Zero-point energy of ¹¹B²⁸Si from local energies

The ⁴Σ⁻ state of ¹¹B²⁸Si, not rotating and with electron spin ignored, is modelled in cm⁻¹ on the whole line by

H = −5.462 d²/dx² + V, V = 25120y² + 200y³ + 800y⁴, y = 1 − e⁻ˣ < 1.

Here x = 1.6(r − 1.92) for a bond length r in Å, and the reduced mass 7.9004 u gives the kinetic coefficient K = 5.462. V was fitted to CCSD(T)/def2-TZVPP energies from 1.66 to 2.37 Å (rms error 7 cm⁻¹ about its unrounded minimum) and made to keep a single well outside that range; the rounded numbers define H.

Enclose the lowest eigenvalue E₀, and test the spectroscopic formulas for ¹¹B²⁸Si against it. All claims are about this model, not about experiment.

Bounds, including any figure marked "at least", are rounded outwards (lower ones down, upper ones up). Slacks and percentages come from the printed numbers.

Expanding, V = 25120(x² − 0.992x³ + 0.6032x⁴ + …). Perturbation theory then gives levels Y₀₀ + ωₑ(v + ½) − ωₑxₑ(v + ½)², with ωₑ = 2√(5.462·25120) = 740.825054, ωₑxₑ = 5.136495 and Dunham's constant Y₀₀ = 0.059719.

A Morse curve D(y − η)² has levels (2v + 1)√(KD)(1 − η) − K(v + ½)². With D = 25120 and η = −3×10⁻⁵, V minus that curve is about −2.261×10⁻⁵ − 1.507y + 200y³ + 800y⁴, which is at least −0.06 (lowest at y = −0.171). So

E₀ ≥ √(5.462·25120)·1.00003 − 5.462/4 − 0.06 ≥ 368.99.

For A = d/dx + W(y), H = K A†A + U with U = V − KW² + K(1 − y)dW/dy, so E₀ ≥ min U. A linear W repeats the Morse comparison. A term wy² in W would cancel the 200y³ at w ≈ 0.270, and keeps U bounded below for |w| < √(800/5.462) = 12.1. Take

W = −0.49602 + 67.83y + 0.27y²,
U ≈ 369.1436 + 0.0003998y − 11.65y² − 0.06323y³ + 799.6y⁴.

U has minima 369.1012 at y = −0.085 and 369.1012 at y = 0.085, so E₀ ≥ 369.101. That removes 56% of the Morse bound's slack. It is still 0.086 under the best upper bound below, 369.187403. In an uncertified grid solution the discarded K⟨A†A⟩ accounts for 5.8×10⁻⁵ cm⁻¹, and the rest is the mean of U above the bound.

From above, take φ = exp(−67.4x − 67.9e⁻ˣ). Integrating by parts, 135.8⟨yⁿ⁺¹⟩ = (1 − n)⟨yⁿ⟩ + n⟨yⁿ⁻¹⟩, so ⟨y⟩ = 0.007364, ⟨y²⟩ = 0.00736377025, ⟨y³⟩ = 5.4225×10⁻⁵ and ⟨y⁴⟩ = 0.000161877. The kinetic energy is 5.462·67.4/2, and

E₀ ≤ ⟨H⟩ ≈ 184.069400 + 184.977909 + 0.010845 + 0.129501, at most 369.18766.

The local energy Hφ/φ ≈ 369.5 − 62.06y² + 200y³ + 800y⁴ has variance σ² = 0.32384. Also V ≥ 25100y², which puts E₁ above 1098. Temple's inequality, E₀ ≥ ⟨H⟩ − σ²/(E₁ − ⟨H⟩), then lowers ⟨H⟩ by 0.32384/(1098 − 369.18766) ≈ 0.000444, to E₀ ≥ 369.18721.

Now multiply φ by a polynomial F(y). Any positive ψ gives Barta's bound E₀ ≥ min Hψ/ψ, which is the factorization with W = −ψ′/ψ; a linear program chooses F for it. Temple's bound uses the F of lowest energy (Ritz's). Each slack is the distance below 369.187403, relative to the anharmonic shift |E₀ − ωₑ/2| = 1.23.

degree ≤ | Barta | slack | Temple | slack | Ritz (upper) | time
0 | 364.9 | 349% | 369.18721 | 0.016% | 369.18766 | 200 ms
2 | 369.05 | 11% | 369.187325 | 0.0063% | 369.187441 | 400 ms
4 | 369.08 | 8.7% | 369.187400 | 0.00024% | 369.187404 | 400 ms
6 | 369.1851 | 0.19% | 369.187402 | 8.1×10⁻⁵% | 369.187403 | 600 ms
8 | 369.187363 | 0.0033% | 369.187402 | 8.1×10⁻⁵% | 369.187403 | 1.2 s

Barta's certificate for degree ≤ 6 is F = 1 − 0.0037404y + 0.02921y² − 0.0655y³ − 0.32y⁴ − 0.242y⁵. Its local energy dips to 369.18530 at y = −0.166, 369.18516 at y = −0.010 and 369.18517 at y = 0.133, while φ has an rms width of 0.085 in y. Sturm's theorem shows that neither F nor (H − 369.1851)(Fφ)/φ has a root with y ≤ 1.

Barta's bound passes Temple's for φ alone at degree 8. For ¹¹B²⁸Si the best enclosure is 369.187402 ≤ E₀ ≤ 369.187403 cm⁻¹. Hence ωₑ/2 = 370.41 is too high by at least 1.2, ωₑ/2 − ωₑxₑ/4 = 369.1284 is too low by at least 0.058 and ωₑ/2 − ωₑxₑ/4 + Y₀₀ = 369.188122 is too high by at least 0.00071.

Gaps and ratios use the printed bounds unless stated. Intermediate decimals and uncertified values are each rounded from full precision. The final lower bound is the table's at degree 6, and the worked certificates are lower rungs.